23 free fermions in a polyomino of 13 squares

· · A B ·
· C D E F
· G H I ·
J K L M ·

A to M are unit squares. Spinless fermions fill the lowest 23 levels λₙ of the continuum −∇² in their union, which has hard walls. Bound each level and the total energy. Which particle numbers close a shell?

Bounds, including those on the gaps between levels, are rounded outwards (lower ones down, upper ones up). Gaps and percentages come from the printed bounds.

With area 13, the Li–Yau bound on the sum is 2π×23²/13 ≥ 255.6. Cutting the region into rectangles, and freeing each side that isn't entirely wall, lowers every level. A rectangle's levels are π² times the sum of (half-waves/length)² along x and y:

piece | size | hard on | levels/π²
AB | 2×1 | left, right, top | (1/2)² + (1/2)² = 1/2; 1 + (1/2)² = 5/4; too high: (1/2)² + (3/2)² = 5/2
CDEGHI | 3×2 | left | (1/6)² + 0 = 1/36; (1/2)² + 0 = 1/4; (1/6)² + (1/2)² = 5/18; (1/2)² + (1/2)² = 1/2; (5/6)² + 0 = 25/36; (5/6)² + (1/2)² = 17/18; (1/6)² + 1 = 37/36; (1/2)² + 1 = 5/4; (7/6)² + 0 = 49/36; (7/6)² + (1/2)² = 29/18; (5/6)² + 1 = 61/36; (3/2)² + 0 = 9/4; (1/6)² + (3/2)² = 41/18; (7/6)² + 1 = 85/36; too high: (1/2)² + (3/2)² = 5/2
F | 1×1 | right, bottom, top | (1/2)² + 1 = 5/4; too high: (3/2)² + 1 = 13/4
JKLM | 4×1 | left, right, bottom | (1/4)² + (1/2)² = 5/16; (1/2)² + (1/2)² = 1/2; (3/4)² + (1/2)² = 13/16; 1 + (1/2)² = 5/4; (5/4)² + (1/2)² = 29/16; (1/4)² + (3/2)² = 37/16; too high: (1/2)² + (3/2)² = 5/2

Hard partitions raise every level:

piece | size | levels/π²
AB | 2×1 | (1/2)² + 1 = 5/4; 1 + 1 = 2; too high: (3/2)² + 1 = 13/4
CDEGHIKLM | 3×3 | (1/3)² + (1/3)² = 2/9; (1/3)² + (2/3)² = 5/9; (2/3)² + (1/3)² = 5/9; (2/3)² + (2/3)² = 8/9; (1/3)² + 1 = 10/9; 1 + (1/3)² = 10/9; (2/3)² + 1 = 13/9; 1 + (2/3)² = 13/9; (1/3)² + (4/3)² = 17/9; (4/3)² + (1/3)² = 17/9; 1 + 1 = 2; (2/3)² + (4/3)² = 20/9; (4/3)² + (2/3)² = 20/9; 1 + (4/3)² = 25/9; (4/3)² + 1 = 25/9; (1/3)² + (5/3)² = 26/9; (5/3)² + (1/3)² = 26/9; (2/3)² + (5/3)² = 29/9; (5/3)² + (2/3)² = 29/9; too high: (4/3)² + (4/3)² = 32/9
F, J | 1×1 | 1 + 1 = 2; too high: 1 + 2² = 5

Crouzeix–Raviart levels μₙ on triangles of diameter at most h give 1/λₙ ≤ 1/μₙ + (0.1893h)² (Liu). This proves λ₂₅ ≥ 30.5, which lets the Lehmann–Goerisch method turn 24 piecewise polynomial Ritz functions into lower bounds. Level by level, there are four lower bounds and two upper ones:

n | ≥ cut | ≥ enclosing 5×4 box | ≥ Liu | ≥ Lehmann | ≤ Ritz | ≤ partitioned
1 | 0.27 | 1.01 | 1.87 | 1.87687 | 1.87689 | 2.20
2 | 2.46 | 2.19 | 3.85 | 3.87424 | 3.87425 | 5.49
3 | 2.74 | 2.86 | 5.27 | 5.29564 | 5.29565 | 5.49
4 | 3.08 | 4.04 | 6.54 | 6.56986 | 6.56987 | 8.78
5 | 4.93 | 4.16 | 8.03 | 8.08982 | 8.08984 | 10.97
6 | 4.93 | 5.94 | 9.90 | 9.97151 | 9.97154 | 10.97
7 | 4.93 | 6.02 | 10.36 | 10.43510 | 10.43512 | 12.34
8 | 6.85 | 6.93 | 11.12 | 11.18997 | 11.18999 | 14.26
9 | 8.01 | 7.13 | 13.51 | 13.60631 | 13.60633 | 14.26
10 | 9.32 | 8.78 | 13.92 | 14.01147 | 14.01149 | 18.65
11 | 10.14 | 9.10 | 14.44 | 14.54812 | 14.54815 | 18.65
12 | 12.33 | 10.26 | 16.06 | 16.17031 | 16.17033 | 19.74
13 | 12.33 | 10.48 | 17.07 | 17.21422 | 17.21425 | 19.74
14 | 12.33 | 11.44 | 18.49 | 18.66147 | 18.66150 | 19.74
15 | 12.33 | 11.86 | 19.60 | 19.73920 | 19.73921 | 19.74
16 | 13.43 | 12.33 | 20.31 | 20.51458 | 20.51468 | 21.94
17 | 15.90 | 13.42 | 20.90 | 21.08517 | 21.08521 | 21.94
18 | 16.72 | 14.82 | 23.42 | 23.67975 | 23.67999 | 27.42
19 | 17.88 | 15.42 | 23.99 | 24.26137 | 24.26153 | 27.42
20 | 22.20 | 15.81 | 25.23 | 25.49956 | 25.49995 | 28.52
21 | 22.48 | 16.18 | 26.72 | 27.04705 | 27.04769 | 28.52
22 | 22.82 | 16.67 | 27.26 | 27.62399 | 27.62486 | 31.81
23 | 23.30 | 17.00 | 28.58 | 28.92811 | 28.93044 | 31.81

Below, bracketing sums the cut and partitioned columns, and the finer Liu row and the last row sum theirs. The other rows are separate runs. Rows with a polynomial degree use Lehmann–Goerisch and Ritz, on meshes that are plain or graded towards the re-entrant corners. Liu's totals are compared with the last upper bound.

method | size | total ≥ | total ≤ | gap/upper | time
bracketing | 4 and 4 pieces | 261 | 421 | 38% | –
Liu, h = 0.35 | 588 edges | 325.6 | – | 12% | 90 ms
Liu, h = 0.088 | 9840 edges | 366.4 | – | 0.95% | 1.8 s
degree 2 | 173 functions | no bound, as Ritz value 24 is 31.60 | 385.7 | – | 20 ms
degree 3 | 415 functions | 361.5 | 370.9 | 2.5% | 60 ms
degree 3, graded | 823 functions | 365.7 | 370.5 | 1.3% | 0.1 s
degree 5, graded | 3531 functions | 369.8936 | 369.8988 | 0.0014% | 0.4 s

With λ₂₄ ≥ 29.61588, the lower bounds' mean spacing is 1.21. The widest proved gaps follow 17 particles (at least 2.59, or 2.1 spacings), eight particles (at least 2.41, or 2.0 spacings) and one particle (at least 1.99, or 1.6 spacings). Even the narrowest, after nine particles, is at least 0.40, so all 23 levels are simple.